The three lowest ³P° levels of O⁶⁺, with all forces screened at κ = 0.1

Two electrons move in continuous space around a fixed nucleus of charge 8. In atomic units,
H = p₁²/2 + p₂²/2 − 8exp(−0.1r₁)/r₁ − 8exp(−0.1r₂)/r₂ + exp(−0.1r₁₂)/r₁₂.
The ³P° sector has L = 1, odd parity and antisymmetry in the positions of 1 and 2. Its continuum starts at E∞, the screened 1s energy of O⁷⁺. Enclose its lowest levels E₁ ≤ E₂ ≤ E₃, relative to the binding energies Bₖ = E∞ − Eₖ, taking the bound on E₄ from a homotopy.

Bounds and the final ranges are rounded outwards (lower ends down, upper ends up), but Ritz values along the path to the nearest. Gaps, shortfalls and margins come from the printed numbers, unless stated otherwise.

The start. Dropping exp(−0.1r₁₂)/r₁₂ leaves H(0), two electrons in −8exp(−0.1r)/r. Counting nodes in interval arithmetic gives −31.207438550 ≤ E∞ ≤ −31.207438549. Every other orbital lies above −7.3, and twice that exceeds E∞, so below E∞ one electron stays in 1s. Screening raises a level by between 0 and 0.8:
orbital | Coulomb | screened ≥ | Coulomb + 0.8
2p | −8.00000 | −7.22442 | −7.20000
3p | −3.55556 | −2.81474 | −2.75556
4p | −2.00000 | −1.30454 | −1.20000
5p | −1.28000 | −0.63822 | −0.48000
6p | −0.88889 | −0.30685 | −0.08889
7p | −0.65306 | −0.13481 | 0.14694
Adding E∞, the lowest ³P° levels of H(0) are at least −38.4319 (1s2p), −34.0222 (1s3p), −32.5120 (1s4p), −31.8457 (1s5p), −31.5143 (1s6p) and −31.3423 (1s7p).

The homotopy. H(t) = H(0) + t exp(−0.1r₁₂)/r₁₂ increases with t, so a lower bound on a level holds for all later t. Each step picks a t at which level j is still under the known bound ρ on level j + 1, and bounds level j by Temple's inequality, Eⱼ ≥ ⟨H⟩ − σ²/(ρ − ⟨H⟩), for a function of 138 terms with variance σ². It starts from H(0)'s level 6, and rounds each bound down:
t | known | ⟨H(t)⟩ | σ² | new
1 | E₆ ≥ −31.3423 | −31.40483 | 1.13e-5 | E₅ ≥ −31.4051
1 | E₅ ≥ −31.4051 | −31.64067 | 0.00233 | E₄ ≥ −31.6506
So the index falls from 6 to 4, and that level's Ritz value at t = 1 is −31.6505.

The lowest Ritz values along the path, in the homotopy's space of 138 terms:
t | E₁ | E₂ | E₃ | E₄ | E₅
0 | −38.4318 | −34.0221 | −32.5119 | −31.8456 | −31.5143
0.25 | −38.0098 | −33.8408 | −32.4186 | −31.7936 | −31.4847
0.5 | −37.5970 | −33.6648 | −32.3285 | −31.7438 | −31.4566
0.75 | −37.1938 | −33.4941 | −32.2417 | −31.6960 | −31.4299
1 | −36.8003 | −33.3287 | −32.1581 | −31.6505 | −31.4048

Temple and Lehmann. Take the bound on E₄ as ρ = −31.6506. No level lies between E₃ and ρ, so (H − E₃)(H + 31.6506) ≥ 0. Any ψ with ⟨H⟩ < −31.6506 and variance σ² then gives E₃ ≥ ⟨H⟩ − σ²/(−31.6506 − ⟨H⟩). Temple's bound uses the third Rayleigh–Ritz function, and Lehmann's the function that maximizes the right-hand side, among
ψ = [w₂P(Ω) + w₁P(Ω − 2)] exp(−8r₁ − 1.3r₂) + w₂P(Ω − 2) exp(−12r₁ − 12r₂) − (1 ↔ 2),
where wⱼ = xⱼ + iyⱼ, and each P(n) is any polynomial of degree n in r₁, r₂, r₁₂ (absent for n < 0). The table gives the Ritz upper bound, that function's variance, the two lower bounds, and the gap from Lehmann to Ritz.
Ω | terms | Ritz | σ² | Temple | Lehmann | gap/B₃ | seconds
1 | 4 | −1.72 | 365 | – | – | – | 0.06
2 | 12 | −32.01 | 0.456 | −33.3 | −32.24 | 0.24 | 0.2
3 | 28 | −32.118 | 0.710 | −33.7 | −32.165 | 0.049 | 0.5
4 | 55 | −32.1522 | 0.258 | −32.67 | −32.1598 | 0.0080 | 0.9
5 | 96 | −32.1575 | 0.0374 | −32.232 | −32.1591 | 0.0017 | 2
6 | 154 | −32.15801 | 0.00372 | −32.1654 | −32.15835 | 3.6e-4 | 5
Up to Ω = 1 the Ritz value exceeds −31.6506, so no lower bound is given. Interval arithmetic certifies −32.15835 ≤ E₃ ≤ −32.15801, and the upper bound gives the scale B₃ ≈ 0.9506.

A certificate of 10 terms:
ψ = (1 − 2.46r₂ + 1.66r₂² − 0.316r₂³) w₂ exp(−8r₁ − 1.3r₂) + (−0.00323 + 0.00184r₂) w₁ exp(−8r₁ − 1.3r₂) + (−0.0331 − 1.01r₂ − 0.436r₁ + 0.748r₁₂) w₂ exp(−12r₁ − 12r₂) − (1 ↔ 2)
has ⟨H⟩ ≈ −31.76948 and σ² ≈ 0.04696. Subtracting 0.04696/0.11888 gives E₃ ≥ −32.1646, which is 0.0069 B₃ short of the upper bound. Refitting without each term in turn, with unrounded coefficients, multiplies the shortfall by 3.7, 4.7, 6.6, 9.9, 1.0, 1.0, 1.0, 1.2, 1.0, 1.3.

Uncertified moments of three trial functions for E₃, where a cusp is the mean logarithmic slope of ψ at contact:
function | Ritz, Ω = 2 | Lehmann, Ω = 2 | Ritz, Ω = 6
⟨r₁⟩ = ⟨r₂⟩ | 2.363 | 2.343 | 1.763
⟨r₁₂⟩ | 4.543 | 4.503 | 3.345
⟨1/r₁₂⟩ | 0.2652 | 0.2482 | 0.4131
cusp in r₁ (Kato's value: −8) | −8.005 | −8.000 | −8.000

Level 2. The lower bound on E₃, rounded down, now serves as ρ = −32.16, with
ψ = [w₂P(Ω) + w₁P(Ω − 2)] exp(−8r₁ − 3r₂) + w₂P(Ω − 2) exp(−12r₁ − 12r₂) − (1 ↔ 2).
Ω | terms | Ritz | σ² | Temple | Lehmann | gap/B₂ | seconds
1 | 4 | −32.95 | 2.23 | −35.8 | −35.7 | 1.3 | 0.07
2 | 12 | −33.29 | 0.661 | −33.88 | −33.41 | 0.057 | 0.3
3 | 28 | −33.3272 | 0.0617 | −33.381 | −33.3331 | 0.0028 | 0.5
4 | 55 | −33.32866 | 0.00513 | −33.3331 | −33.32949 | 3.9e-4 | 0.9
5 | 96 | −33.328725 | 3.13e-4 | −33.32900 | −33.328815 | 4.2e-5 | 2
6 | 154 | −33.328728 | 2.30e-5 | −33.328748 | −33.328739 | 5.2e-6 | 5
At Ω = 2, by the unrounded values, Lehmann gives up about 0.021 in ⟨H⟩ to cut σ² from 0.661 to 0.139. So −33.328739 ≤ E₂ ≤ −33.328728, and the upper bound gives the scale B₂ ≈ 2.121.

A certificate of 9 terms:
ψ = (1 − 0.94r₂ + 0.12r₁₂ − 0.044r₁r₂ + 0.054r₁r₁₂ − 0.093r₁₂² − 0.46r₂³ − 0.0067r₁r₂r₁₂ + 0.027r₂r₁₂²) w₂ exp(−8r₁ − 3r₂) − (1 ↔ 2)
has ⟨H⟩ ≈ −33.3245 and σ² ≈ 0.0261. Subtracting 0.0261/1.1645 gives E₂ ≥ −33.347, which is 0.0086 B₂ short of the upper bound. Refitted without each term in turn, the shortfall grows by factors of 57, 21, 3.0, 1.1, 1.1, 1.9, 94, 1.0, 1.3.

What mattered for E₂. With the space at Ω = 5 restricted in one way at a time, the unrounded bounds lie this far from the unrounded Ritz value at Ω = 6, in units of B₂:
restriction | terms | Ritz above | Lehmann below
full space | 96 | 1.1e-6 | 4.1e-5
without exp(−12r₁ − 12r₂) | 76 | 3.8e-6 | 2.4e-4
no r₁₂ in P | 41 | 2.2e-4 | 0.013
even powers of r₁₂ in P | 60 | 3.6e-5 | 0.0062
P linear in r₁₂ | 68 | 3.9e-6 | 5.7e-4
P quadratic in r₁₂ | 84 | 1.2e-6 | 6.8e-5
only the factor w₂ | 76 | 1.1e-6 | 5.0e-5

Level 1. The lower bound on E₂, rounded down, now serves as ρ = −33.33, with
ψ = [w₂P(Ω) + w₁P(Ω − 2)] exp(−8r₁ − 4.5r₂) + w₂P(Ω − 2) exp(−12r₁ − 12r₂) − (1 ↔ 2).
Ω | terms | Ritz | σ² | Temple | Lehmann | gap/B₁ | seconds
0 | 1 | −36.4 | 4.48 | −37.9 | −37.9 | 0.27 | 0.04
1 | 4 | −36.775 | 0.597 | −36.95 | −36.850 | 0.013 | 0.06
2 | 12 | −36.7997 | 0.0450 | −36.813 | −36.8029 | 5.7e-4 | 0.3
3 | 28 | −36.80032 | 0.00425 | −36.8016 | −36.80088 | 1.0e-4 | 0.5
4 | 55 | −36.80034 | 5.25e-4 | −36.80050 | −36.80047 | 2.3e-5 | 1
5 | 96 | −36.80034859 | 8.48e-5 | −36.800374 | −36.800367 | 3.3e-6 | 2
6 | 154 | −36.80034878 | 1.09e-5 | −36.8003520 | −36.8003512 | 4.3e-7 | 5
At Ω = 2, by the unrounded values, Lehmann gives up about 0.0017 in ⟨H⟩ to cut σ² from 0.0450 to 0.0164. So −36.8003512 ≤ E₁ ≤ −36.80034878, and the upper bound gives the scale B₁ ≈ 5.593.

A certificate of 8 terms:
ψ = (1 + 0.52r₂ + 0.22r₁₂ + 0.71r₂² − 0.25r₁r₂ + 0.26r₁r₁₂ − 0.17r₁₂² + 0.049r₁₂³) w₂ exp(−8r₁ − 4.5r₂) − (1 ↔ 2)
has ⟨H⟩ ≈ −36.79821 and σ² ≈ 0.0163. Subtracting 0.0163/3.46821 gives E₁ ≥ −36.8030, which is 4.7e-4 B₁ short of the upper bound. Refitted without each term in turn, the shortfall grows by factors of 850, 24, 10, 18, 4.3, 4.5, 2.9, 1.5.

Where the slack in E₁ is. By quadrature, each range of the larger distance holds these shares of the Ritz function's probability and variance:
max(r₁, r₂) | probability at Ω = 5 | σ² at Ω = 2 | σ² at Ω = 5
below 0.06 | < 0.1% | 5.1% | 1.1%
0.06 to 0.2 | 1.0% | 45.9% | 15.4%
0.2 to 0.7 | 55.5% | 34.1% | 70.4%
0.7 to 2 | 43.3% | 13.9% | 12.4%
above 2 | 0.2% | 1.0% | 0.7%

What the starting level buys:
start at t = 0 | steps in t | E₄ ≥ | margin over E₃'s upper bound, in B₃
E₄ ≥ −31.8457 | none | −31.8457 | 0.33
E₅ ≥ −31.5143 | 1 | −31.6507 | 0.53
E₆ ≥ −31.3423 | 1, 1 | −31.6506 | 0.53

What follows. One unit of energy is about 27.211 eV, and the approximate values come from the lower ends. The last 2 columns show how far each lower bound falls short of the best upper one, divided by that level's scale.
k | Bₖ | ≈ Bₖ in eV | H(0) | Lehmann
1 | 5.59291023 to 5.59291266 | 152 | 0.29 | 4.3e-7
2 | 2.121289 to 2.121301 | 57.7 | 0.33 | 5.2e-6
3 | 0.95057 to 0.95092 | 25.9 | 0.37 | 3.6e-4
The fourth ³P° level is bound by at most 0.45.